One electron on the bare nuclei of nitrous acid

The 4 nuclei of HNO₂ are fixed by this idealized Z-matrix, in bohr and degrees:
O1
N2 O1 2.35
O3 N2 2.7 O1 110
H4 O3 1.85 N2 101 O1 0
One nonrelativistic electron in ℝ³ has H = −½Δ − Σ Zᵢ/rᵢ in atomic units. We enclose the deepest levels of this ion, HNO₂²³⁺.

Bounds are rounded outwards (lower ones down, upper ones up). Percentages come from the printed numbers.

Near a nucleus Z, the other 3 attract by Φ + U₁ + U₂ + …, where the multipole Uₗ has the angular mean square (Mₗrˡ)²/(2l+1), so M₁ is the field. Its 1s level should be near e = −Z²/2 − Φ. Distances are shown rounded, but all sums use them unrounded.
O1: Φ = 7/2.35 + 8/4.14 + 1/3.88 ≈ 5.168, so e ≈ −37.168. The fields, 1.3 from N2, 0.47 from O3 and 0.067 from H4, combine to M₁ = 1.70; M₂ = 0.596 and M₃ = 0.231.
N2: Φ = 8/2.35 + 8/2.7 + 1/3.55 ≈ 6.649, so e ≈ −31.149. The fields, 1.4 from O1, 1.1 from O3 and 0.079 from H4, combine to M₁ = 1.55; M₂ = 0.618 and M₃ = 0.352.
O3: Φ = 8/4.14 + 7/2.7 + 1/1.85 ≈ 5.065, so e ≈ −37.065. The fields, 0.96 from N2, 0.47 from O1 and 0.29 from H4, combine to M₁ = 1.41; M₂ = 0.386 and M₃ = 0.177.

Cutting space into disjoint balls and their exterior, with Neumann conditions, lowers every level. For a nucleus alone in a ball of radius d, the slopes of hydrogen's regular s and p solutions at Zd give floors, in units of Z²: O (d = 1.1) has its first two levels above −0.501×64 and −0.151×64; N (d = 0.8) has its first two levels above −0.503×49 and −0.181×49; H (d = 0.5) has no level under −3.056. In N2's ball the others attract by at most Σ Z/(distance − 0.8) ≈ 8/1.55 + 8/1.9 + 1/2.75, which rounds up to 9.8. The exterior's potential is harmonic, so it is lowest on some ball's surface. For each ball, here are that attraction, the floors under its first two levels, and the floor under the potential on its surface.
ball | others | first | second | surface
O1 | 8.6 | −40.7 | −18.3 | −15.9
N2 | 9.8 | −34.5 | −18.7 | −18.6
O3 | 8.4 | −40.5 | −18.1 | −15.7
H4 | 10.6 | −13.7 | – | −12.6
So at most 3 levels lie under ρ = −18.7, set by N2's second level, and the ground energy is at least −40.7, against −288 for the united atom.

With that count, Temple's lower bound lies about σ²/(−18.7 − e) under the energy of a trial function with variance σ². A plain 1s has σ² ≈ M₁²/Z² + 9M₂²/2Z⁴ + 45M₃²/Z⁶. The factor 1 + Σ Uₗ(1/(lZ²) + r/((l+1)Z)), over l ≤ L, cancels those multipoles and gains about 9M₁²/4Z⁴ + 15M₂²/2Z⁶ + 525M₃²/8Z⁸.
O1: σ² ≈ 1.70²/64 + 0.596²/910 + 0.231²/5825 ≈ 0.046, and with every remainder bounded it is at most 0.046, costing 0.046/18.5 = 0.0025. Polarizing gains 0.0016 + 1.0×10⁻⁵ + 2.1×10⁻⁷, and leaves σ² ≤ 0.00054, 3.5×10⁻⁵, 2.2×10⁻⁵ for L = 1, 2, 3.
N2: σ² ≈ 1.55²/49 + 0.618²/534 + 0.352²/2614 ≈ 0.050, and with every remainder bounded it is at most 0.051, costing 0.051/12.4 = 0.0041. Polarizing gains 0.0023 + 2.4×10⁻⁵ + 1.4×10⁻⁶, and leaves σ² ≤ 0.00087, 0.00011, 4.7×10⁻⁵ for L = 1, 2, 3.
O3: σ² ≈ 1.41²/64 + 0.386²/910 + 0.177²/5825 ≈ 0.031, and with every remainder bounded it is at most 0.032, costing 0.032/18.4 = 0.0017. Polarizing gains 0.0011 + 4.3×10⁻⁶ + 1.2×10⁻⁷, and leaves σ² ≤ 0.00023, 1.7×10⁻⁵, 1.0×10⁻⁵ for L = 1, 2, 3.

Lehmann's method treats the 3 functions together: if (H−λ)(H−ρ) is negative on the span of m of them, m levels lie between λ and ρ. Terms between sites are bounded by Cauchy–Schwarz. This and Ritz's upper bounds take 0.2 s of interval arithmetic. The table has each level's enclosure without polarization, its widths before rounding as L grows, and the best enclosure.
level | near | L=0 | widths at L=1, 2, 3 | best | width/Φ
1 | O1 | [−37.1708, −37.1683] | 3×10⁻⁵, 2×10⁻⁶, 1×10⁻⁶ | [−37.169912, −37.169910] | 4×10⁻⁵%
2 | O3 | [−37.0665, −37.0647] | 1×10⁻⁵, 8×10⁻⁷, 5×10⁻⁷ | [−37.0658516, −37.0658511] | 1×10⁻⁵%
3 | N2 | [−31.1528, −31.1487] | 7×10⁻⁵, 8×10⁻⁶, 3×10⁻⁶ | [−31.151021, −31.151017] | 6×10⁻⁵%

The O levels spread over at least 0.104, from O1 up to O3. To more digits N2's e is in [−31.1487278, −31.1487277], so level 3 lies between 0.00228 and 0.00230 below it. The balls' −40.7 was 9.5% too low.